Delsarte–Yudin bounds for 116 pure states on ℂP⁵ with the image-screened repulsion 1/r − 1/√(r² + 0.16)

N = 116 pure states of a system with 6 levels act as classical particles. Unit vectors x and y have the distance r = √(1 − |⟨x,y⟩|²). The energy E sums 1/r − 1/√(r² + 0.16) over all 6670 pairs, and E₀ is its minimum.

Bounds are rounded outwards (lower ones down, upper ones up). Gaps come from the printed bounds.

Write 1/r − 1/√(r² + 0.16) as f(t), with t = |⟨x,y⟩|². The zonal polynomials of ℂP⁵ are P₁ = (6t − 1)/5, P₂ = (28t² − 14t + 1)/15, P₃ = (120t³ − 108t² + 24t − 1)/35, P₄ = (495t⁴ − 660t³ + 270t² − 36t + 1)/70, … By the addition theorem, each structure factor S_k = 1 + (1/58) Σ_pairs P_k(t) is a sum of squares. For h = Σ c_k P_k,
E = 6728 c₀ − 58 h(1) + Σ_pairs (f − h) + 58 Σ_(k≥1) c_k S_k,
so E₀ ≥ 6728 c₀ − 58 h(1) if h ≤ f and c₁, c₂, … ≥ 0.

Where should h touch f? The uniform moments are ⟨t^j⟩ = 1/6, 1/21, 1/56, … If S₁ to S_m vanished, a particle's 115 partners would have Σ t^j = 116⟨t^j⟩ − 1 = 55/3, 95/21, 15/14, … up to j = m. Rule m, the Gauss or Radau quadrature for these sums, puts w partners at each root t of a polynomial. As f's derivatives are nonnegative, its Hermite interpolant there is an h ≤ f. Each has c_k ≥ 0, and proves E₀ ≥ 58 Σ w f. The last column is the rule's own 1 + Σ w P_(m+1)(t), which no real configuration can make negative. All entries are calculated from the unrounded t and w.
m | polynomial | t (w) | f(t) | lower bound | S_(m+1)
1 | 69t − 11 | 0.159 (115) | 0.09100 | 606.9 | −3.0
2 | t(77t − 19) | 0 (40.7), 0.247 (74.3) | 0.07152, 0.1058 | 624.723 | 0.15
At m = 3, 224t² − 49t − 1 has a root outside (0, 1). Rule 2 has S₄ = 2.1, S₅ = 0.37, S₆ = 1.2, S₇ = 0.97, S₈ = 1.0, and nothing negative up to k = 14, so by duality those degrees add nothing.

For an explicit h of degree 2, round the nodes to 0, 0.25, 0.25 (doubled where h is tangent). Calculated unrounded and shown to 7 decimals, f's divided differences are
order 0: 0.0715233, 0.1064157, 0.1064157
order 1: 0.1395696, 0.1938197
order 2: 0.2170004
h = 0.0715233 + 0.1395696t + 0.2170004t(t − 0.25)
= 0.0715233 + 0.0853195t + 0.2170004t²
= 0.0960766 + 0.1615164 P₁ + 0.1162502 P₂.
Here f − h = t(t − 0.25)² f⁽³⁾(ξ)/6 ≥ 0, h(1) = 0.3738432 and E₀ ≥ 624.72.

The best of 471 numerical descents has, numerically, 15 kinds of site, with t from 0 to 0.384. Its verified energy gives 624.723 ≤ E₀ ≤ 625.089. Random positions average 656.19, so the correlation energy (the amount that the upper bound saves) is 31.10. Relative to the correlation energy, the gap is 58% at degree 1 and 1.2% at 2.

Of the remaining gap of 0.366, Σ (f − h) supplies 41.4% (all shares are uncertified, and from unrounded values). Here the trial's pairs are assigned to the relaxed optimum's nearest shell in t:
r | partners, relaxed | partners, trial | share of gap
0.868 | 74.3 | 74.03 | 30.8%
1.000 | 40.7 | 40.97 | 10.6%
The S_k supply 58.6%. Forbidding P_k at degree 2 adds the last column to the relative gap. A 0 means zero within the solvers' tolerance.
k | c_k | relaxed S_k | trial S_k | share of gap | loss
1 | 0.161 | 0 | 0.0010 | 2.6% | 475%
2 | 0.115 | 0 | 0.031 | 56.0% | 57%

No slack term can exceed the gap, so a ground state has every r ≥ 0.41 (by interval bounds on the last f − h; the trial's least is 0.785) and S₁ ≤ 0.366/(58c₁) ≤ 0.040.